Euler–Rayleigh sums for a finite-range well in three dimensions

(a) A particle in three dimensions has H = p² − λv, with ħ = 1, v = 4 − r for r < 1 and v = 0 beyond. Enclose the coupling λ₁ above which it has a negative level with angular momentum ℓ = 2. Also bound the next such coupling λ₂ with the same symmetry.
(b) As in (a), with ℓ = 3.

Bounds are rounded outwards (lower ones down, upper ones up). Gaps and percentages come from the rounded numbers as printed.

(a) Writing ψ = r²Yf(r), with Y a spherical harmonic, makes f a radial function in 7 dimensions, with ∇²f = f″ + 6f′/r and weight r⁶. At zero energy f ∝ 1/r⁵ outside, so f′(1) = −5f(1). The regular solution of −∇²f = λvf is Σ(−λ)ᵏfₖ, with f₀ = 1, and each rⁿ in vfₖ puts rⁿ⁺²/((n + 2)(n + 7)) into fₖ₊₁. With cₖ = fₖ(1) + fₖ′(1)/5, Σ(−λ)ᵏcₖ is entire of order ½ and equals Π(1 − λ/λⱼ). Newton's identities give sₖ = Σλⱼ⁻ᵏ, and sₖ^(−1/k) < λ₁ < sₖ₋₁/sₖ.

Order 1:
  f₁ = 2r²/7 − r³/24
  c₁ = 2/5 − 1/15 = 1/3
  s₁ = c₁ = 1/3
so λ₁ ≥ 3.

Order 2:
  f₂ = 2r⁴/63 − 19r⁵/2100 + r⁶/1584
  c₂ = 2/35 − 19/1050 + 1/720 = 1019/25200
  s₂ = c₁s₁ − 2c₂ = 1/9 − 1019/12600 = 127/4200
so λ₁ ≥ 5.75 and λ₁ ≤ 11.03.

Order 3:
  f₃ = 4r⁶/2079 − 107r⁷/132300 + 401r⁸/3603600 − r⁹/199584
  c₃ = 4/945 − 107/55125 + 401/1386000 − 1/71280 = 4483/1746360
  s₃ = c₁s₂ − c₂s₁ + 3c₃ = 127/12600 − 1019/75600 + 4483/582120 = 8347/1940400
so λ₁ ≥ 6.14 and λ₁ ≤ 7.03.

So 6.14 ≤ λ₁ ≤ 7.03, a gap of 14% of λ₁ itself. Numerically (uncertified) λ₁ ≈ 6.254. On the same scale the lower bounds 3.00, 5.75 and 6.14 miss it by 52%, 8.1% and 1.8%, and the upper bounds 11.03 and 7.03 by 76% and 12%.

Removing the first term from s₂, which works best, gives λ₂ ≥ (127/4200 − 1/7.03²)^(−1/2) ≥ 9.9, against about 17.7 (uncertified).

(b) Writing ψ = r³Yf(r), with Y a spherical harmonic, makes f a radial function in 9 dimensions, with ∇²f = f″ + 8f′/r and weight r⁸. At zero energy f ∝ 1/r⁷ outside, so f′(1) = −7f(1). The regular solution of −∇²f = λvf is Σ(−λ)ᵏfₖ, with f₀ = 1, and each rⁿ in vfₖ puts rⁿ⁺²/((n + 2)(n + 9)) into fₖ₊₁. With cₖ = fₖ(1) + fₖ′(1)/7, Σ(−λ)ᵏcₖ is entire of order ½ and equals Π(1 − λ/λⱼ).

Order 1:
  f₁ = 2r²/9 − r³/30
  c₁ = 2/7 − 1/21 = 5/21
  s₁ = c₁ = 5/21
so λ₁ ≥ 4.2.

Order 2:
  f₂ = 2r⁴/99 − 4r⁵/675 + r⁶/2340
  c₂ = 2/63 − 16/1575 + 1/1260 = 47/2100
  s₂ = c₁s₁ − 2c₂ = 25/441 − 47/1050 = 263/22050
so λ₁ ≥ 9.1 and λ₁ ≤ 20.

Order 3:
  f₃ = 4r⁶/3861 − 163r⁷/363825 + 67r⁸/1053000 − r⁹/336960
  c₃ = 4/2079 − 326/363825 + 67/491400 − 1/147420 = 2389/2063880
  s₃ = c₁s₂ − c₂s₁ + 3c₃ = 263/92610 − 47/8820 + 2389/687960 = 1579/1605240
so λ₁ ≥ 10.05 and λ₁ ≤ 12.13.

So 10.05 ≤ λ₁ ≤ 12.13, a gap of 20% of λ₁ itself. Numerically (uncertified) λ₁ ≈ 10.353. On the same scale the lower bounds 4.20, 9.10 and 10.05 miss it by 59%, 12% and 2.9%, and the upper bounds 20.00 and 12.13 by 93% and 17%.

Removing the first term from s₂, which works best, gives λ₂ ≥ (263/22050 − 1/12.13²)^(−1/2) ≥ 13.9, against about 24.7 (uncertified).